Two-sided bounds on the π ionization energies of 1H-tetrazole

1H-Tetrazole, CH₂N₄, is the planar ring NH–N–N–N–CH, numbered 1 to 5 in that order. The ring atoms lie on a circle in the yz plane, with z pointing from its centre to N1 and numbers increasing from +z towards +y, and outside bonds are radial. It has N1–N2 = 1.33, N2–N3 = 1.29, N3–N4 = 1.36, N4–C5 = 1.31, C5–N1 = 1.36, N–H = 1.01 and C–H = 1.09 Å. Ĥ is the Coulomb Hamiltonian of 6 π electrons (30 more are frozen) in 5 orbitals: π₁² π₂² π₃² of Hartree–Fock (RHF) in cc-pVDZ, and the 2 virtual π combinations closest to the STO-3G space. Its rounded integrals define a finite-basis problem, not the continuum one. Energies are in eV, with totals counted from E(RHF) = −256.773 Eh. The Fock levels are π₁ −18.36 (35% on N1), π₂ −12.34 (43% on N1), π₃ −11.23 (34% each on C5 and N2), π₄ 5.65 (39% on N2) and π₅ 7.31 (40% on N4). Percentages are uncertified weights of orbitals on atoms and, below, of vectors in excitations i → a of the RHF determinant (only the largest are listed).

ψ is the lowest of 50 ¹A′ states (in Cs). Bound the vertical ionization energies I₁ ≤ I₂ ≤ …, counted within each symmetry, to ²A″ states of CH₂N₄⁺ in the same orbitals, with trial spaces of up to n + 1 holes and n particles (1h, 2h1p, …) and sharp floors under higher levels. Bounds are rounded outwards. Widths are taken from the printed bounds; other table entries, intermediate steps and diagnostics use unrounded values.

As exceptions, the intervals for I + ε and comparisons between bounds come from the printed numbers. In the tables, the Ritz value θ₁ is an upper bound, and so is rounded up.

A converged Temple bound fixes ψ's energy at −1.6705. Counted from there, Ritz values θ_j are upper bounds on I_j. Let W be the Gram matrix of their residuals, with W₁₁ = σ₁². Let β_m be level m + 1, rounded down after an untimed diagonalization and proved by a Cholesky factorization, so that I_(m+1) ≥ β_m. If θ_m < β_m, the eigenvalues of the m×m matrix θ_j δ_jk − W_jk/√((β_m − θ_j)(β_m − θ_k)) are lower bounds on I₁ to I_m (Lehmann; Temple for m = 1).

²A″ has 75 states, beginning with 85% π₃ hole, 83% π₂ hole, 55% π₁ hole and 44% π₃² → π₄, and β₁ = 11.60, β₂ = 15.78 and β₃ = 18.86. The bare π₃ hole has θ = 11.231 + 1.670, and 32% of its variance is from 2h1p terms; its largest part is 14% π₁ π₃ → π₄. At 3h2p, θ₁ = 11.174, θ₂ = 11.728, W₁₁ = 3.261, W₂₂ = 4.420 and |W₁₂| = 0.3284. Temple gives I₁ ≥ 11.174 − 3.261/(11.60 − 11.174) ≈ 3.51. For m = 2 the diagonal is 11.174 − 3.261/4.606 = 10.47 and 11.728 − 4.420/4.052 = 10.64, and the coupling 0.3284/√(4.606×4.052) = 0.0760, so I₁ ≥ 10.43 and I₂ ≥ 10.66.
space | size | ms | θ₁ | σ₁ | I₁ ≥ (m = 1) | I₁ ≥ (m = 2) | I₁ ≥ (m = 3) | I₂ without β₁ | I₃ without β₂
1h | 3 | 0.5 | 12.91 | 5.63 | – | −10.81 | – | [1.93, 14.02] | ≤ 20.03
2h1p | 21 | 0.5 | 12.15 | 4.99 | – | 2.13 | −5.14 | [7.84, 12.96] | [8.49, 17.54]
3h2p | 54 | 0.8 | 11.18 | 1.81 | 3.51 | 10.43 | 10.73 | [11.10, 11.73] | [14.14, 15.95]
4h3p | 72 | 1 | 11.092 | 0.824 | 9.756 | 10.944 | 11.002 | [11.44, 11.64] | [15.24, 15.83]
At 3h2p, m = 3 is 17 times as tight as Temple.

The best bounds, including those from β, compare with Koopmans' theorem (ε is the Fock level, as rounded) as follows, for the distinct tabulated levels enclosed to within 2 eV:
state | largest part | I | width/I | Koopmans' −ε | I + ε
1 ²A″ | 85% π₃ hole | [11.002, 11.092] | 0.81% | 11.23 | [−0.228, −0.138]
2 ²A″ | 83% π₂ hole | [11.60, 11.64] | 0.34% | 12.34 | [−0.74, −0.70]
3 ²A″ | 55% π₁ hole | [15.78, 15.83] | 0.32% | 18.36 | [−2.58, −2.53]